Onsager's lower bound for the thallium atom

The thallium atom has 81 electrons and a fixed nucleus, with H = Σᵢ(−½∇ᵢ² − 81/rᵢ) + W (continuum, nonrelativistic, atomic units), where W sums 1/rᵢⱼ over 3240 pairs. Bound its lowest energy E by replacing W with a one-electron potential.

Bounds are rounded outwards (lower ones down, upper ones up). Gaps and percentages come from the printed numbers.

The Hartree–Fock determinant [Xe] 4f¹⁴ 5d¹⁰ 6s² 6p ²P° gives E ≤ −18961. Its repulsion, 7227, is a spherical Hartree energy of 7579 less X = 352 for exchange and self-interaction. Dropping W leaves hydrogenic shells with 2, 8, 18, 32 and 21 electrons, so E ≥ −81²(2/2 + 8/8 + 18/18 + 32/32 + 21/50) ≥ −29000.

Smear each electron into a unit cloud ∝ exp(−|x − xᵢ|²/s²). By Newton's theorem two clouds repel by at most 1/rᵢⱼ, and the 81 clouds minus any screening charge σ have positive Coulomb energy, a square that we drop. If σ is a sum of Gaussians with charges q and radii a,

W ≥ Σᵢu(rᵢ) − D,  u(r) = Σq erf(r/√(a² + s²))/r − 1/(√(2π)s),  D = ΣΣqq′/√(π(a² + a′²)).

The electrons are now independent, so E is at least the sum of the 81 lowest levels of −½∇² − 81/r + u, less D. One Gaussian, with q = 59.9, a = 0.23 and s = 0.065, makes u = 59.9 erf(r/√0.057125)/r − 1/(0.065√(2π)) and D = 59.9²/(0.23√(2π)) ≤ 6223.52. Sturm counts bound the levels from below, per electron: 1s² −3004.60, 2s² −553.61, 2p⁶ −550.79, 3s² −133.26, 3p⁶ −128.30, 3d¹⁰ −117.64, 4s² −41.68, 4p⁶ −38.32, 4d¹⁰ −31.30, 5s² −23.92, 5p⁶ −22.60, 4f¹⁴ −21.17, 5d¹⁰ −20.00, 6s² −16.89, 6p −16.25, so E ≥ −13990.01 − 6223.52 ≥ −20214.

Mean radii run from 0.019 to 3.9, so let each electron take, at each r, the allowed s that makes u largest. Each row refits the parameters (the first four rows start from the later ones), and its gap is measured from −18961.

Gaussians in σ | total charge | allowed widths | E ≥ | gap | gap/X | seconds
1 | 59.9 | 0.065 | −20214 | 1253 | 3.56 | 0.4
5 | 80.5 | 0.051 | −19722 | 761 | 2.16 | 0.5
5 | 80.5 | 0.03, 0.11 | −19448 | 487 | 1.38 | 0.6
6 | 80.4 | 0.022, 0.055, 0.15 | −19380 | 419 | 1.19 | 0.6
1 | 58.7 | all | −19973 | 1012 | 2.88 | 0.3
2 | 72.2 | all | −19386 | 425 | 1.21 | 0.4
3 | 77.2 | all | −19322 | 361 | 1.03 | 0.9
4 | 79.7 | all | −19305 | 344 | 0.977 | 1
5 | 80.4 | all | −19303 | 342 | 0.972 | 2
6 | 80.9 | all | −19302 | 341 | 0.969 | 1

Of the first row's gap, more Gaussians alone remove 39%, free widths alone 19%, and both 73%.

With the single width 0.051, (q, a) = (5.3, 0.059), (16.1, 0.12), (32.4, 0.33), (20.4, 0.86), (6.3, 2.1) gives D ≤ 7118.27 and, per electron, the lower bounds 1s² −2935.93, 2s² −508.26, 2p⁶ −499.36, 3s² −123.05, 3p⁶ −115.77, 3d¹⁰ −99.17, 4s² −31.75, 4p⁶ −28.26, 4d¹⁰ −21.12, 5s² −11.12, 4f¹⁴ −11.07, 5p⁶ −9.96, 5d¹⁰ −8.09, 6s² −7.96, 6p −7.87, so E ≥ −12602.89 − 7118.27 ≥ −19722.

The last row's (q, a) = (1.7, 0.018), (5, 0.049), (14.9, 0.12), (32.4, 0.33), (20, 0.82), (6.9, 1.9) gives D ≤ 7546.04 (the unrounded sum of self-energies near 64.1, 204, 738, 1269, 195, 10.0 and cross terms near 184, 236, 188, 46.8, 6.97, 649, 548, 137, 20.5, 1551, 406, 60.9, 827, 131, 75.2). At a few radii, with one term for each Gaussian and the smeared electron's self-energy last, adding the terms as rounded:

r | best s | u(r) | screened charge 81 − ru
0.01 | 0.013 | 81 + 110 + 139 + 111 + 28 + 4 − 31 = 442 | 76.6
0.03 | 0.018 | 51 + 97 + 136 + 110 + 28 + 4 − 22 = 404 | 68.9
0.1 | 0.038 | 17.0 + 48.9 + 110.1 + 106.8 + 27.4 + 4.1 − 10.5 = 303.8 | 50.6
0.3 | 0.090 | 5.7 + 16.7 + 49.4 + 84.8 + 26.2 + 4.1 − 4.4 = 182.5 | 26.3
1 | 0.31 | 1.70 + 5.00 + 14.90 + 32.34 + 17.87 + 3.71 − 1.29 = 74.23 | 6.8
3 | 1.2 | 0.57 + 1.67 + 4.96 + 10.79 + 6.64 + 2.16 − 0.33 = 26.46 | 1.6
10 | 4.2 | 0.170 + 0.500 + 1.489 + 3.237 + 1.998 + 0.689 − 0.095 = 7.988 | 1.1

Its lowest levels, beside those of the bare nucleus:

subshell | electrons | −81²/2n² | level ≥ | running sum
1s | 2 | −3281 | −2855.07 | −5710.14
2s | 2 | −820 | −483.88 | −6677.90
2p | 6 | −820 | −467.40 | −9482.30
3s | 2 | −365 | −116.15 | −9714.60
3p | 6 | −365 | −107.98 | −10362.48
3d | 10 | −365 | −92.31 | −11285.58
4s | 2 | −205 | −26.07 | −11337.72
4p | 6 | −205 | −22.42 | −11472.24
4d | 10 | −205 | −15.56 | −11627.84
4f | 14 | −205 | −6.20 | −11714.64
5s | 2 | −131 | −4.46 | −11723.56
5p | 6 | −131 | −3.21 | −11742.82
5d | 10 | −131 | −1.16 | −11754.42
6s | 2 | −91.1 | −0.51 | −11755.44
6p | 1 | −91.1 | −0.28 | −11755.72

So E ≥ −11755.72 − 7546.04 ≥ −19302, and the gap of 341 is 1.8% of the upper bound's size and 4.7% of the repulsion. Deleting each Gaussian in turn, without refitting, costs 68, 292, 1206, 1877, 260 and 11.

Evaluating each step in the determinant splits the gap (uncertified):

source | first row | last row
smearing | 494 | 147
square: clouds about their spherical mean | 284 | 189
square: that mean minus σ | 359 | 2
the rest: orbital relaxation, mesh and rounding | 116 | 3

The hole energy, u minus the potential of σ, stands in for exchange. Per electron:

orbital | ⟨r⟩ | s there | exchange | hole energy | ratio
1s | 0.019 | 0.015 | −28.4 | −43.4 | 1.5
2s | 0.079 | 0.032 | −11.7 | −20.4 | 1.7
2p | 0.066 | 0.029 | −11.7 | −22.6 | 1.9
3s | 0.20 | 0.064 | −5.93 | −10.8 | 1.8
3p | 0.19 | 0.061 | −5.80 | −11.3 | 1.9
3d | 0.16 | 0.053 | −5.63 | −11.9 | 2.1
4s | 0.43 | 0.12 | −3.15 | −5.69 | 1.8
4p | 0.44 | 0.12 | −2.99 | −5.72 | 1.9
4d | 0.44 | 0.12 | −2.70 | −5.61 | 2.1
4f | 0.46 | 0.13 | −2.22 | −5.23 | 2.4
5s | 0.98 | 0.31 | −1.20 | −2.38 | 2.0
5p | 1.1 | 0.35 | −1.05 | −2.20 | 2.1
5d | 1.3 | 0.42 | −0.718 | −1.71 | 2.4
6s | 3.0 | 1.2 | −0.223 | −0.604 | 2.7
6p | 3.9 | 1.6 | −0.170 | −0.426 | 2.5

Summed over the determinant's electrons, hole energies overshoot exchange by 30, 83, 105, 93, 19 and 1.0 in shells n = 1, 2, 3, 4, 5 and 6. The Thomas–Fermi energy −0.768745 × 81^(7/3) = −21823 is provably too low, and with Scott's term 81²/2 it becomes −18543, which is provably too high. The gap is 1776 times the 6p orbital's binding energy, 0.192, far too coarse for ionization energies.